Effective mass along ∇x from the ground state's density, in an oblique lattice with plane group p1

In the infinite continuum, H = −∇² + (∇²√ρ)/√ρ has ground state √ρ, where

ρ = 1 + 0.3 C₁ − 0.2 C₂ − 0.2 C₃
C₁ = sin x
C₂ = sin y
C₃ = sin(x − y)

The coordinates are the phases of the reciprocal basis vectors, in which ∇² = ∂x² + 0.5∂x∂y + 2∂y². For small k along ∇x the lowest band is φ|k|². Bound φ = m/m*, which is also a mean-field condensate's superfluid fraction at this density.

Bounds are rounded outwards (lower ones down, upper ones up). Percentages come from the printed numbers.

For periodic u, the state √ρ exp(iκ(x + u)) has energy κ²J, where J = ⟨ρ|∇(x + u)|²⟩ is a mean over the cell. The best u is exact to order κ², so φ = min J. Subdividing the cell proves 0.39 ≤ ρ ≤ 1.61, so φ ≥ 0.39. By Cauchy–Schwarz, any conserved current also gives a lower bound. A uniform one gives φ ≥ 1/⟨1/ρ⟩ ≥ 0.90. At fixed x, ρ averages to 1 + 0.3 sin x, so the best u(x) gives the harmonic mean of that, φ ≤ 0.954.

Any u has a residual r = ∇·ρ∇(x + u), and correcting it would lower J by exactly ⟨r (−∇·ρ∇)⁻¹ r⟩. Replacing ρ there by its extremes puts the minimum between J − R/0.39 and J − R/1.61, where R = ⟨r (−∇²)⁻¹ r⟩. These twelve waves are needed, with −∇²f = tf:

wave | t | mean square
f₁ = cos x | 1 | 1/2
f₂ = cos y | 2 | 1/2
f₃ = cos(x − y) | 2.5 | 1/2
f₄ = sin x | 1 | 1/2
f₅ = sin y | 2 | 1/2
f₆ = sin(x − y) | 2.5 | 1/2
f₇ = sin(x + y) | 3.5 | 1/2
f₈ = sin 2x | 4 | 1/2
f₉ = sin(2x − y) | 5 | 1/2
f₁₀ = sin(x − 2y) | 8 | 1/2
f₁₁ = sin 2y | 8 | 1/2
f₁₂ = sin(2x − 2y) | 10 | 1/2

∇x·∇C₁ = f₁, ∇x·∇C₂ = 0.25 f₂ and ∇x·∇C₃ = 0.75 f₃. So u = 0 has r = 0.3 f₁ − 0.05 f₂ − 0.15 f₃ and R = 0.3²×(1/2)/1 + 0.05²×(1/2)/2 + 0.15²×(1/2)/2.5 ≈ 0.05013, giving 0.871 ≤ φ ≤ 0.969, which gains nothing from below. Next vary u in f₁, f₂ and f₃.

−∇·(C₁∇f₁) = f₈
−∇·(C₂∇f₁) = −(3/8) f₆ + (5/8) f₇
−∇·(C₃∇f₁) = −(1/8) f₅ + (7/8) f₉
−∇·(C₁∇f₂) = (7/8) f₆ + (9/8) f₇
−∇·(C₂∇f₂) = 2 f₁₁
−∇·(C₃∇f₂) = (1/8) f₄ + (15/8) f₁₀
−∇·(C₁∇f₃) = (7/8) f₅ + (13/8) f₉
−∇·(C₂∇f₃) = (3/8) f₄ − (17/8) f₁₀
−∇·(C₃∇f₃) = (5/2) f₁₂

With coefficients c₁, c₂ and c₃, J = 1 − 0.3 c₁ + 0.05 c₂ + 0.15 c₃ + 0.5 c₁² + c₂² + 1.25 c₃². Near its minimum, u = 0.3 f₁ − 0.03 f₂ − 0.06 f₃ has J ≈ 0.94990 and
r = 0.01 f₂ − 0.00525 f₄ + 0.00825 f₅ − 0.014625 f₆ + 0.047625 f₇ − 0.09 f₈ + 0.08175 f₉ + 0.01425 f₁₀ − 0.012 f₁₁ − 0.03 f₁₂.
Then R ≈ 0.00217 (its largest parts being 47% from f₈, 31% from f₉ and 15% from f₇), so 0.9443 ≤ φ ≤ 0.9486. The best u has the symmetry of ∇x·∇ρ, and all such waves up to a cutoff give:

symmetrized waves in u | J ≤ | φ ≥ | φ ≤ | width/(1 − φ) | time
6 with t ≤ 2.5 | 0.9498 | 0.9445 | 0.9486 | 7.8% | 1 ms
18 with t ≤ 8 | 0.94764 | 0.94723 | 0.94754 | 0.59% | 1 ms
42 with t ≤ 19 | 0.9474520 | 0.9474407 | 0.9474493 | 0.016% | 12 ms
94 with t ≤ 40 | 0.94744653 | 0.94744644 | 0.94744651 | 0.00013% | 7 ms

So 1.05546855 ≤ m*/m ≤ 1.05546864. Second order in ρ − 1 gives 1 − 0.05013, which is provably too high, by about 4.6% of 1 − φ. Along ∇y, φ lies in [0.9641, 0.9642], so that direction is lighter.

Changing the modulation gives:

ρ | second order | certified φ
1 + 0.15 C₁ − 0.1 C₂ − 0.1 C₃ | 0.9875 | [0.9873, 0.9874]
1 − 0.2 C₂ − 0.2 C₃ | 0.9949 | [0.9947, 0.9948]
1 + 0.3 C₁ − 0.2 C₃ | 0.9505 | [0.9485, 0.9486]
1 + 0.3 C₁ − 0.2 C₂ | 0.9544 | [0.9528, 0.9529]